Bounds on the width of the lowest band of a planar rotor in the potential −10 cos 2φ + 3 cos 3φ + 3 cos 4φ

A planar rotor has H = (n − g)² + V in units of its rotational constant, with V = −10 cos 2φ + 3 cos 3φ + 3 cos 4φ and n = −i d/dφ on functions of period 2π. A flux of g quanta threads its ring. V has a local minimum of −10.0 at φ = π; local minima of −6.55 at φ ≈ ±0.567; a local maximum of −4.00 at φ = 0; local maxima of 13.5 at φ ≈ ±1.67. Bound the width of the lowest band, Δ, which is the ground energy at g = ½ minus that at g = 0.

Bounds, including derived ones, are rounded outwards (lower ones down, upper ones up). The relative width of Δ's interval comes from the printed numbers.

Gauging g away makes ψ periodic at g = 0 and antiperiodic at g = ½. Let E₀ be the lowest periodic level, and E₊ and E₋ the lowest even and odd antiperiodic ones, so that Δ = min(E₊, E₋) − E₀. In z = cos φ, V = 24z⁴ + 12z³ − 44z² − 9z + 13. Each of these states has the sign of a known function G, so μₜ = ∫zᵗ Gψ dφ are moments of a positive measure (Handy and Bessis). Write (H − E)Gh = GR, with primes for d/dz. Then ∫GRψ = 0 for h = zᵗ is their recursion, and their Hankel minors are nonnegative.
For E₀, with G = 1 and μ₀ = 1:
  R = (z² − 1)h″ + zh′ + (24z⁴ + 12z³ − 44z² − 9z + 13 − E)h
  24μₜ₊₄ + 12μₜ₊₃ − 44μₜ₊₂ − 9μₜ₊₁ + [(t² + 13) − E]μₜ − t(t − 1)μₜ₋₂ = 0
  μ₄ = (−13 + E + 9μ₁ + 44μ₂ − 12μ₃)/24
  μ₅ = (13 − E − 37μ₁ + 2Eμ₁ − 26μ₂ + 100μ₃)/48
  μ₆ = (−301 + 25E + 309μ₁ − 6Eμ₁ + 842μ₂ + 12Eμ₂ − 456μ₃)/288
  μ₂μ₄ − μ₃² = (−13μ₂ + Eμ₂ + 9μ₁μ₂ + 44μ₂² − 12μ₂μ₃ − 24μ₃²)/24 ≥ 0
For E₊, with G = cos(φ/2) and μ₀ = 1:
  R = (z² − 1)h″ + (2z − 1)h′ + (24z⁴ + 12z³ − 44z² − 9z + 13.25 − E)h
  24μₜ₊₄ + 12μₜ₊₃ − 44μₜ₊₂ − 9μₜ₊₁ + [0.25(4t² + 4t + 53) − E]μₜ − tμₜ₋₁ − t(t − 1)μₜ₋₂ = 0
  μ₄ = (−53 + 4E + 36μ₁ + 176μ₂ − 48μ₃)/96
  μ₅ = (61 − 4E − 158μ₁ + 8Eμ₁ − 104μ₂ + 400μ₃)/192
  μ₆ = (−1253 + 100E + 1362μ₁ − 24Eμ₁ + 3260μ₂ + 48Eμ₂ − 1824μ₃)/1152
  μ₂μ₄ − μ₃² = (−53μ₂ + 4Eμ₂ + 36μ₁μ₂ + 176μ₂² − 48μ₂μ₃ − 96μ₃²)/96 ≥ 0
For E₋, with G = sin(φ/2) and μ₀ = 1:
  R = (z² − 1)h″ + (2z + 1)h′ + (24z⁴ + 12z³ − 44z² − 9z + 13.25 − E)h
  24μₜ₊₄ + 12μₜ₊₃ − 44μₜ₊₂ − 9μₜ₊₁ + [0.25(4t² + 4t + 53) − E]μₜ + tμₜ₋₁ − t(t − 1)μₜ₋₂ = 0
  μ₄ = (−53 + 4E + 36μ₁ + 176μ₂ − 48μ₃)/96
  μ₅ = (45 − 4E − 158μ₁ + 8Eμ₁ − 104μ₂ + 400μ₃)/192
  μ₆ = (−1205 + 100E + 1170μ₁ − 24Eμ₁ + 3260μ₂ + 48Eμ₂ − 1824μ₃)/1152
  μ₂μ₄ − μ₃² = (−53μ₂ + 4Eμ₂ + 36μ₁μ₂ + 176μ₂² − 48μ₂μ₃ − 96μ₃²)/96 ≥ 0

An h with R > 0 contradicts this, and so excludes E. For G = 1 and E = −6.26,
  h = −z⁴ + z³ + 1.3z² + 0.94z + 0.21
  h′ = −4z³ + 3z² + 2.6z + 0.94
  h″ = −12z² + 6z + 2.6
  R = −24z⁸ + 12z⁷ + 87.2z⁶ + 3.16z⁵ − 85.14z⁴ − 22.28z³ + 24.538z² + 11.1544z + 1.4446
R is positive for −1 < z < 1. Here h changes sign at z ≈ −0.318. Kept only where h < 0, so that hR < 0, the test function is a trial state of energy below E, so E₀ < −6.26.
For G = sin(φ/2) and E = −7.2,
  h = z² + z + 0.38
  h′ = 2z + 1
  h″ = 2
  R = 24z⁶ + 36z⁵ − 22.88z⁴ − 48.44z³ + 0.73z² + 21.03z + 6.771
R is positive for −1 < z < 1. As h > 0 too, the local energy E + R/h exceeds E, and E₋ > −7.2 (Barta).
The table has the best bounds found as more moments are used, each with an exactly checked h. Diagonalization guides the search for E.

moments up to | E₀ | E₊ | E₋ | Δ | seconds
z⁴ | [−10.1, 13.6] | [−9.8, 13.8] | [−9.8, 13.8] | ≤ 23.9 | 0.1
z⁶ | [−7.2, −2.0] | [−5.7, 3.1] | [−7.0, 2.3] | ≤ 9.5 | 0.1
z⁸ | [−6.56, −6.30] | [−4.6, −3.43] | [−6.50, −6.30] | ≤ 0.26 | 0.1
z¹⁰ | [−6.46, −6.32] | [−3.90, −3.73] | [−6.441, −6.358] | ≤ 0.102 | 0.2
z¹² | [−6.409, −6.391] | [−3.839, −3.791] | [−6.4032, −6.3971] | ≤ 0.0119 | 0.2
z¹⁶ | [−6.40018, −6.39992] | [−3.81733, −3.81649] | [−6.40010, −6.39998] | ≤ 0.0002 | 0.3
z²⁰ | [−6.4000503, −6.4000489] | [−3.8168932, −3.8168858] | [−6.40004196, −6.40004128] | [0.00000694, 0.00000902] | 0.4
z²⁴ | [−6.4000495640, −6.4000495607] | [−3.816889677, −3.816889637] | [−6.4000416087, −6.4000416065] | [0.0000079520, 0.0000079575] | 0.6

The last interval for Δ has a width of 6.9×10⁻⁴ times its midpoint. At g = ½ the ground state is odd about φ = 0 in this gauge, and the first excitation energy lies in [2.5831519295, 2.5831519717].

The same method gives Δ as the moment of inertia is scaled, with V and the unit of energy kept. The factors 2 and 3 were not tried, as diagonalization gives too small a Δ there.

factor | Δ
0.5 | [0.00252681, 0.00252769]
1 | [0.0000079520, 0.0000079575]